Consistent marginals for the spin-½ XXZ chain

Each site n ∈ ℤ has a spin Sₙ of length ½ (ħ = 1), and

H = Σₙ [SˣₙSˣₙ₊₁ + SʸₙSʸₙ₊₁ + 2 SᶻₙSᶻₙ₊₁].

Bound the ground-state energy per site, e, by requiring a cluster's density matrix to look translation invariant.

Gaps and percentages come from the printed, rounded numbers.

On S₁…S₄, sharing each term equally among its copies gives

K = (1/3) (Sˣ₁Sˣ₂ + Sʸ₁Sʸ₂ + Sˣ₂Sˣ₃ + Sʸ₂Sʸ₃ + Sˣ₃Sˣ₄ + Sʸ₃Sʸ₄) + (2/3) (Sᶻ₁Sᶻ₂ + Sᶻ₂Sᶻ₃ + Sᶻ₃Sᶻ₄),

whose translates add up to H. The sectors of K begin at −(3 + √33)/12 ≈ −0.72871 for total Sᶻ = 0 (6 states), −0.384 for ±1 (4) and 0.5 for ±2 (1). So e ≥ −0.7288 (bounds are verified and rounded outwards). Averaged over translations, the true state has the same reduced density matrix (marginal) on S₁S₂S₃ and S₂S₃S₄, and minimizing ⟨K⟩ under that condition raises the bound to −0.6831. To see what matters, each row below requires one more operator to have the same mean on all its copies in the cluster. Each was picked for its gain and simplicity, from up to 13 tried at that step.

operator | copies' means in the previous optimal density matrix | e ≥ | part of the full gain so far
SˣₙSˣₙ₊₁ + SʸₙSʸₙ₊₁ | −0.43, −0.13, −0.43 | −0.6831 | 100%

The multipliers of these conditions add terms that cancel between translates. Rounded, they give the certificate

K′ = 0.25 (Sˣ₁Sˣ₂ + Sʸ₁Sʸ₂) + 0.5 (Sˣ₂Sˣ₃ + Sʸ₂Sʸ₃) + 0.25 (Sˣ₃Sˣ₄ + Sʸ₃Sʸ₄) + 0.5 Sᶻ₁Sᶻ₂ + Sᶻ₂Sᶻ₃ + 0.5 Sᶻ₃Sᶻ₄.

On ↑↑↓↓, ↑↓↑↓, ↑↓↓↑, ↓↑↑↓, ↓↑↓↑, ↓↓↑↑ the matrix is [[0, 0.25, 0, 0, 0, 0], [0.25, −0.5, 0.125, 0.125, 0, 0], [0, 0.125, 0, 0, 0.125, 0], [0, 0.125, 0, 0, 0.125, 0], [0, 0, 0.125, 0.125, −0.5, 0.25], [0, 0, 0, 0, 0.25, 0]]. The sectors of K′ begin at −(1 + √3)/4 ≈ −0.68301 for total Sᶻ = 0, −0.520 for ±1 and 0.5 for ±2. So e ≥ −0.6831.

On S₁…S₅, equal shares give −0.6606, and equal marginals on S₁…S₄ and S₂…S₅ give −0.6427.

operator | copies' means in the previous optimal density matrix | e ≥ | part of the full gain so far
SᶻₙSᶻₙ₊₁ | −0.219, −0.170, −0.170, −0.219 | −0.6450 | 87%
SˣₙSˣₙ₊₁ + SʸₙSʸₙ₊₁ | −0.277, −0.243, −0.243, −0.277 | −0.6427 | 100%

Rounded, the multipliers of these conditions give

K″ = 0.2 (Sˣ₁Sˣ₂ + Sʸ₁Sʸ₂) + 0.3 (Sˣ₂Sˣ₃ + Sʸ₂Sʸ₃) + 0.3 (Sˣ₃Sˣ₄ + Sʸ₃Sʸ₄) + 0.2 (Sˣ₄Sˣ₅ + Sʸ₄Sʸ₅) + 0.3 Sᶻ₁Sᶻ₂ + 0.7 Sᶻ₂Sᶻ₃ + 0.7 Sᶻ₃Sᶻ₄ + 0.3 Sᶻ₄Sᶻ₅.

The sectors of K″ begin at −0.643003 for total Sᶻ = ±½, −0.339 for ±3/2 and 0.5 for ±5/2. So e ≥ −0.6431. The last row's −0.6427 uses the multipliers before rounding, in a separate certificate.

Matrix-product states of bond dimension χ give e ≤ −0.611 (χ = 2), −0.616 (χ = 4) and −0.617 (χ = 8 to 32). The best product state found has −0.500, so the correlation energy is about 0.117. The table's three lower bounds impose no condition, equal means for the terms of H, and equal marginals. The gap from the third to −0.617 is given relative to the correlation energy.

cluster | states | no condition | terms of H | marginals | gap | time
S₁S₂ | 4 | −1 | −1 | −1 | 327% | 0.02 s
S₁S₂S₃ | 8 | −0.6831 | −0.6831 | −0.6831 | 56% | 0.03 s
S₁…S₄ | 16 | −0.7288 | −0.6831 | −0.6831 | 56% | 0.04 s
S₁…S₅ | 32 | −0.6606 | −0.6427 | −0.6427 | 22% | 0.05 s
S₁…S₆ | 64 | −0.679 | −0.6427 | −0.6427 | 22% | 0.08 s
S₁…S₇ | 128 | −0.650 | −0.630 | −0.630 | 11% | 0.2 s
S₁…S₈ | 256 | −0.659 | −0.630 | −0.630 | 11% | 2 s

Hence −0.630 ≤ e ≤ −0.617. The lower bound comes from the marginals on S₁…S₇, by a separate certificate that is not printed. On S₁…S₈, operators outside H add nothing to the digits of −0.630.

uncertified mean | optimum on 4 spins | on 8 | trial state
SˣₙSˣₙ₊₁ + SʸₙSʸₙ₊₁ | −0.289 | −0.243 | −0.219
SᶻₙSᶻₙ₊₁ | −0.197 | −0.193 | −0.199

The optimum has entropy under 0.01 bits on S₁…S₄ but 1.00 on S₁S₂S₃, a drop that no translation-invariant state can have. On S₁…S₈ the drop is 1.0 bits.

With coefficient g on O = SᶻₙSᶻₙ₊₁, equal marginals within S₁…S₇ and freshly optimized trial states with χ ≤ 16 give:

g | e ≥ | e ≤ | product state | gap | ⟨O⟩ at the optimum | in the trial state
0.5 | −0.386 | −0.374 | −0.250 | 9.7% | −0.130 | −0.125
1 | −0.457 | −0.443 | −0.250 | 7.3% | −0.152 | −0.148
2 | −0.630 | −0.617 | −0.500 | 11% | −0.193 | −0.199
3 | −0.8381 | −0.8310 | −0.7500 | 8.8% | −0.220 | −0.225
4 | −1.0653 | −1.0615 | −1.0000 | 6.2% | −0.233 | −0.235